A spin-1 Coulomb problem with spin–orbit coupling along one axis, in a Zeeman field

In effective atomic units, H = ½p² + 0.2S_yp_z − ½S_z − 1/r, with spin-1 matrices S. Enclose E, the lowest level with L_z = m = 0 and even parity under z → −z combined with 2S_z² − 1, in the 3D continuum.

Bounds are rounded outwards (lower ones down, upper ones up), and each ε up to which W ≥ 0 is proved is rounded down. Gaps and percentages come from the printed numbers.

Without the attraction, H₀ has the lowest band ½p² − √((0.2p_z)² + 0.5²). At its minimum the spin lies along the field, and the energy is E₀ = −0.5.

Absorbing the coupling into a matrix gauge field costs at most 0.04/2, so the diamagnetic inequality gives E ≥ −0.5 − 0.02 − 0.5 = −1.02. Giving 0.46p² to the attraction puts its lowest level in this sector, n = 1, at −0.5/0.92. Then the band of H₀ − 0.46p² starts at −0.5. Together, E ≥ −1.0435. From above, the trial function e^(−λr) with nℓ, spin = 1s, +1 has ⟨H⟩ = 0.5λ² − λ − 0.5, and λ = 1 gives E ≤ −1.

To prove E ≥ ε, show that H − ε has no negative eigenvalue. For a share t of the kinetic energy, write H − ε = [t(p² + λ²)/2 − 1/r] + W. The bracket is diagonal in the Sturmians, which are Coulomb functions with the common exponent λ and ⟨1/r⟩ = 1. Its entries are tλn − 1, with n = radial nodes + ℓ + 1, so only the first few are negative. If W ≥ 0, then W ≥ WP(PWP)⁻¹PW for any projector P (Aronszajn), and with P on a few Sturmians that leaves a finite matrix.

Now P takes all Sturmians with n ≤ N. The upper bound is Rayleigh–Ritz's in the same shells, with its own λ, and both are checked in interval arithmetic.
N | functions | λ | t | lower | upper | gap/binding | seconds, given λ
1 | 2 | 1 | 0.94 | −1.0099 | −1.0000 | 0.020 | 0.009
2 | 5 | 1.1 | 0.83 | −1.005338 | −1.005189 | 2.9e-4 | 0.009
3 | 10 | 1.1 | 0.83 | −1.0052867 | −1.0052823 | 8.7e-6 | 0.009
5 | 24 | 1.1 | 0.83 | −1.0052847196 | −1.0052847114 | 1.6e-8 | 0.01
The binding energy obeys 0.5052847114 ≤ E₀ − E ≤ 0.5052847196, and relative gaps use its lower end. The earlier lower bounds fall short of the best upper one by 2.9% (diamagnetic inequality) and 7.6% (shared kinetic energy).

At N = 2 and λ = 1.1, a small t leaves more Sturmians with tλn < 1, and a large t makes W ≥ 0 fail sooner:
t | 1/(tλ) | W ≥ 0 is proved up to ε = | lower
0.08 | 11.4 | −0.5484 | none found
0.2 | 4.55 | −0.6210 | none found
0.5 | 1.82 | −0.8025 | −1.00561
0.83 | 1.10 | −1.0022 | −1.005338
0.91 | 0.999 | −1.0506 | −1.0506

The best Ritz function's moments (uncertified), with the first trial's in brackets, are ⟨1/r⟩ ≈ 1.00 (1.00), ⟨r⟩ ≈ 1.49 (1.50), ⟨S_yp_z⟩ ≈ −0.0538 (0) and ⟨S_z⟩ ≈ 0.995 (1.00). The weights of ℓ = 0 and 1 are 0.9951 and 0.0049.

Varying a factor on the coupling, which leaves E₀ the same:
factor | binding at least | at most
0.3 | 0.50046 | 0.50047
0.7 | 0.50256 | 0.50257
1 | 0.50528 | 0.50529
1.4 | 0.51052 | 0.51055

The sector's lowest level of H + gS_z is concave in g, and its slope is the mean ⟨S_z⟩. So the chords between lower bounds at ±g and E ≤ −1.0052847114 enclose that mean.
g | lower at g | lower at −g | mean ≥ | ≤
0.1 | −0.9058370226 | −1.1048351406 | 0.9944 | 0.9956
0.01 | −0.9953347602 | −1.0152356929 | 0.99499 | 0.99510
0.002 | −1.0032946455 | −1.0072748342 | 0.995032 | 0.995062